Stability against breakup of charges (+3, +1, −1, −1, −2) of masses (∞, 10, 10, 2, 1) in a plane

Five point charges move in a continuous plane, with H = Σ pᵢ²/2mᵢ + Σᵢ<ⱼ qᵢqⱼ/rᵢⱼ and ħ = 1. Particles 1 to 5 have charges +3, +1, −1, −1, −2 and masses ∞, 10, 10, 2, 1. E is the bottom of the spectrum. Labels such as 13 name groups of particles. Is there a bound state, and by how much?

All bounds are rounded outwards (lower ones down, upper ones up), with T and the required −V rounded up. Percentages come from the printed numbers and, except the first trial function's, are rounded down.

By the HVZ theorem the continuum starts at the lowest breakup into two fragments. A trial energy proves binding only against lower bounds on those. A fragment with no attraction counts as 0, and a pair with attraction −g/r and ν = 1/mᵢ + 1/mⱼ has −2g²/ν. Triples are bounded below by a verified local energy (Barta) or by their pairs, and quadruples by a splitting into triples. Upper bounds come from Gaussians or from their own breakups. Rounded outwards:
13: g = 3, ν = 0.1, energy −180
14: g = 3, ν = 0.5, energy −36
15: g = 6, ν = 1, energy −72
23: g = 1, ν = 0.2, energy −10
24: g = 1, ν = 0.6, energy [−3.334, −3.333]
25: g = 2, ν = 1.1, energy [−7.273, −7.272]
123: [−180.260, −180.000], not shown to be below its pair 13
124: [−36.057, −36.000], not shown to be below its pair 14
125: [−72.112, −72.000], not shown to be below its pair 15
134: [−197.321, −196.935], at least 9.4% below its pair 13
135: [−214.480, −213.957], at least 18% below its pair 13
145: [−83.739, −83.432], at least 15% below its pair 15
234: [−10.015, −10.000], not shown to be below its pair 23
235: [−10.021, −10.000], not shown to be below its pair 23
245: [−7.285, −7.272], not shown to be below its pair 25
1234: [−197.499, −196.935]
1235: [−216.893, −214.406]
1245: [−87.147, −84.022]
1345: [−217.126, −215.079]
2345: [−10.421, −10.000]

The breakups are:
fragments | their charges | energy
135 + 24 | 0, 0 | [−217.814, −217.290]
1345 + 2 | −1, +1 | [−217.126, −215.079]
1235 + 4 | +1, −1 | [−216.893, −214.406]
134 + 25 | +1, −1 | [−204.594, −204.207]
1234 + 5 | +2, −2 | [−197.499, −196.935]
245 + 13 | −2, +2 | [−187.285, −187.272]
123 + 45 | +3, −3 | [−180.260, −180.000]
145 + 23 | 0, 0 | [−93.739, −93.432]
1245 + 3 | +1, −1 | [−87.147, −84.022]
234 + 15 | −1, +1 | [−82.015, −82.000]
125 + 34 | +2, −2 | [−72.112, −72.000]
235 + 14 | −2, +2 | [−46.021, −46.000]
124 + 35 | +3, −3 | [−36.057, −36.000]
2345 + 1 | −3, +3 | [−10.421, −10.000]
345 + 12 | −4, +4 | 0
The lowest is 135 + 24.

A first trial function is exp(−Σ aᵢⱼrᵢⱼ²), with a₁₃ = 1400, a₁₄ = 0.38, a₁₅ = 26, a₂₃ = 0.28, a₂₄ = 4.2, a₂₅ = 0.035 and the rest zero. Its kinetic energy is Σaν ≈ (1400 × 0.1 + 0.38 × 0.5 + 26 × 1 + 0.28 × 0.2 + 4.2 × 0.6 + 0.035 × 1.1) ≈ 168.8. Each ⟨1/r⟩ is √(2π/Ω), where Ω is the pair's resistance in a network of conductances aᵢⱼ: Ω₁₂ = 1.507, Ω₁₃ = 7.142×10⁻⁴, Ω₁₄ = 1.486, Ω₁₅ = 0.03841, Ω₂₃ = 1.508, Ω₂₄ = 0.2287, Ω₂₅ = 1.542, Ω₃₄ = 1.486, Ω₃₅ = 0.03913, Ω₄₅ = 1.521. The potential energy is 3 × 2.042 − 3 × 93.80 − 3 × 2.056 − 6 × 12.79 − 2.041 − 5.242 − 2 × 2.019 + 2.056 + 2 × 12.67 + 2 × 2.032 ≈ −338.0. The total, about −169.2, is 22% short of −217.814.

Sums of such Gaussians, with every aᵢⱼ locally optimized as a random search adds terms, under a growing cap on their widths, give in ball arithmetic the upper bounds U. Margins are relative, and rounded down.
Gaussians | U | margin below −217.814 | below −217.290 (no proof) | seconds
1 | −169.3 | −22.3% | −22.1% | 0.1
4 | −210.8 | −3.23% | −2.99% | 0.5
12 | −216.1 | −0.787% | −0.548% | 1.7
35 | −217.163 | −0.299% | −0.0585% | 3.6
100 | −220.626 | 1.29% | 1.53% | 8.2
300 | −220.831 | 1.38% | 1.62% | 41

U first passes −217.814 with 100 Gaussians. The system is bound, by at least 3.01. A separate splitting of H into triples gives E ≥ −231.81, so the binding energy is at most 14.6.

In the last trial state (⟨1/r⟩ is rounded so as to raise the energy, and ⟨r⟩ is uncertified):
pairs | qᵢqⱼ | ⟨1/r⟩ | ⟨r⟩ | ⟨r⟩ of the pair alone
12 | +3 | 6.0930 | 0.210 | –
13 | −3 | 118.80 | 0.0169 | 0.0167
14 | −3 | 11.795 | 0.186 | 0.0833
15 | −6 | 15.513 | 0.134 | 0.0833
23 | −1 | 6.1906 | 0.210 | 0.100
24 | −1 | 7.1894 | 0.243 | 0.300
25 | −2 | 7.5158 | 0.226 | 0.275
34 | +1 | 11.134 | 0.188 | –
35 | +2 | 14.408 | 0.136 | –
45 | +2 | 6.6964 | 0.247 | –
Its potential energy is thus V ≤ −441.65, and its kinetic energy is found to be T ≤ 17.651/m₂ + 1765.8/m₃ + 20.028/m₄ + 32.480/m₅. For other masses the same state, best dilated, gives E ≤ −V²/(4T). That proves binding if it's below each breakup whose fragments don't have opposite charges, since a 1/r tail binds any that do. For a fragment of three or more, lighter particles keep the lower bound, and ones f times as heavy at worst multiply it by f. For example:
change | T | E ≤ | those breakups ≥ | verdict
m₃ × 0.5 | 397.42 | −122.70 | −217.82 (135 + 24) | undecided
m₃ × 0.9 | 240.46 | −202.79 | −217.82 (135 + 24) | undecided
m₃ × 1.1 | 204.79 | −238.11 | −239.27 (135 + 24) | undecided
m₃ × 2 | 132.55 | −367.88 | −432.30 (135 + 24) | undecided
m₄ × 0.5 | 230.86 | −211.22 | −216.30 (135 + 24) | undecided
m₄ × 0.9 | 221.96 | −219.69 | −217.54 (135 + 24) | bound
m₄ × 1.1 | 219.93 | −221.72 | −218.09 (135 + 24) | bound
m₄ × 2 | 215.84 | −225.92 | −220.20 (135 + 24) | bound
m₅ × 0.5 | 253.32 | −192.49 | −217.82 (135 + 24) | undecided
m₅ × 0.9 | 224.45 | −217.25 | −217.82 (135 + 24) | undecided
m₅ × 1.1 | 217.89 | −223.79 | −239.27 (135 + 24) | undecided
m₅ × 2 | 204.60 | −238.33 | −432.30 (135 + 24) | undecided
At the original masses it's enough that −V ≥ 438.65 > √(4 × 220.84 × 217.814). The repulsions add up to at most 71.63 and can only raise thresholds, so they could all be 4.1% stronger.